Barta bounds for the odd (0,0) level of charges 2 and −1 in a plane at R = 8

An electron in ℝ² has H = −½Δ − 2/r_A + 1/r_B in atomic units, with A and B fixed 8 apart. With ξ = (r_A+r_B)/8 and η = (r_B−r_A)/8, the odd (0,0) state is y f(ξ)g(η), y being the coordinate across the axis, where f has no node and g has no node. We enclose its energy E without any integral.

Bounds are rounded outwards (lower ones down, upper ones up). Gaps come from the printed bounds.

For E = −(1/32)p², 2r_Ar_B(H−E) acts on fg as the sum of
X = −(ξ²−1)∂² − 3ξ∂ + p²(ξ²−1) − 8ξ and Y = −(1−η²)∂² + 3η∂ + p²(1−η²) − 24η.
X's lowest eigenvalue α and Y's lowest β grow with p and cancel at this level, so α + β ≥ 0 at some p proves E ≥ −(1/32)p². By Barta's inequality they lie within the ranges of Xf/f and Yg/g for positive trial functions.

From below, take p = 4.955, t = (ξ−1)/(ξ+1) in [0,1), and f = (ξ+1)^(−0.69) e^(−4.955ξ)h(t). Then Xf/f has the term (9.91×0.81 − 8)ξ ≥ 0.0271, and the rest is 7.8729 − 0.1311t − [t(1−t)²h″ + (1.5 − 23.2t + 1.88t²)h′]/h. Put h = exp(∫v dt) with v = 0.01. That makes the rest
7.8579 + 0.1008t − 0.0186t² − 0.0001t³,
which runs from 7.8579 at t = 0 to 7.9400 at 1. Adding the ξ term's 0.0271, α ≥ 7.885.
Put g = exp(∫v dη) with v = 5.69 − 0.42η + 0.11η². Then Yg/g = 24.5520 − 24η − 24.5520η² − (1−η²)(31.9561 − 4.5596η + 1.4282η² − 0.0924η³ + 0.0121η⁴) + 3η(5.69 − 0.42η + 0.11η²)
= −7.4041 − 2.3704η + 4.7159η² − 4.1372η³ + 1.4161η⁴ − 0.0924η⁵ + 0.0121η⁶,
which runs from 5.3400 at η = −1 to −7.8600 at 1. So β ≥ −7.860, α + β ≥ 0.025, and E ≥ −(1/32)(4.955)² ≥ −0.7673. Here and below, coefficients are shown rounded, but each step and value uses the exact ones.

From above, take p = 4.935, and f = (ξ+1)^(−0.69) e^(−4.935ξ)h(t). Then Xf/f has the term (9.87×0.81 − 8)ξ ≤ −0.0053, and the rest is 7.8453 − 0.1311t − [t(1−t)²h″ + (1.5 − 23.12t + 1.88t²)h′]/h. Put h = exp(∫v dt) with v = 0.006. That makes the rest
7.8363 + 0.0076t − 0.0112t² − (4×10⁻⁵)t³,
whose turning and end values are 7.8363 at t = 0, 7.8376 at 0.34 and 7.8326 at 1. Adding the ξ term's −0.0053, α ≤ 7.833.
Put g = exp(∫v dη) with v = 6.73 − 2.613η + 1.27η². Then Yg/g = 24.3542 − 24η − 24.3542η² − (1−η²)(42.6799 − 32.6310η + 23.9220η² − 6.6370η³ + 1.6129η⁴) + 3η(6.73 − 2.613η + 1.27η²)
= −18.3257 + 28.8210η − 13.4353η² − 22.1840η³ + 22.3091η⁴ − 6.6370η⁵ + 1.6129η⁶,
whose turning and end values are −7.8390 at η = −1, −32.2116 at −0.58, −7.8399 at 0.80, −7.8717 at 0.93 and −7.8390 at 1. So β ≤ −7.839, α + β ≤ −0.006, and E ≤ −(1/32)(4.935)² ≤ −0.7610.

At p = 4.955, α's floor 7.885 becomes 7.76 without the coefficient 0.01. At p = 4.955, β's floor −7.860 becomes −24.93 without the coefficient 5.69, −9.62 without the coefficient −0.42 and −8.19 without the coefficient 0.11.

Tuning p and the polynomials in the two exponents, of the listed degrees in t and η, gives these bounds on E. It starts from a fit to the finite-difference results below. The slack is how far the floors lie under α and β at the true p.
degrees | lower | upper | gap/(−E) | slack under α, β | time
0, 0 | −3.35 | none | – | 0.1, 16 | 6 ms
0, 1 | −0.775 | −0.221 | 72% | 0.1, 0.05 | 40 ms
1, 2 | −0.766 | −0.732 | 4.4% | 0.0007, 0.006 | 80 ms
1, 3 | −0.7650 | −0.7615 | 0.46% | 0.0007, 0.0006 | 0.1 s
2, 4 | −0.76486 | −0.76454 | 0.042% | 3×10⁻⁶, 0.0001 | 0.1 s
3, 6 | −0.764842 | −0.764828 | 0.0018% | <10⁻⁶, 2×10⁻⁵ | 0.2 s
4, 8 | −0.7648420 | −0.7648408 | 0.00016% | <10⁻⁶, 3×10⁻⁵ | 0.3 s

Finite differences, uncertified, give E ≈ −0.764841 and α = −β ≈ 7.870. At degree 3, the best Yg/g touches its floor at 0.65 (weight 0.21) and 0.92 (weight 0.79), the weights being the Lagrange multipliers of the search for the highest floor. As a distribution these have ⟨η⟩ = 0.86 and ⟨η²⟩ = 0.76, against the true 0.87 and 0.76.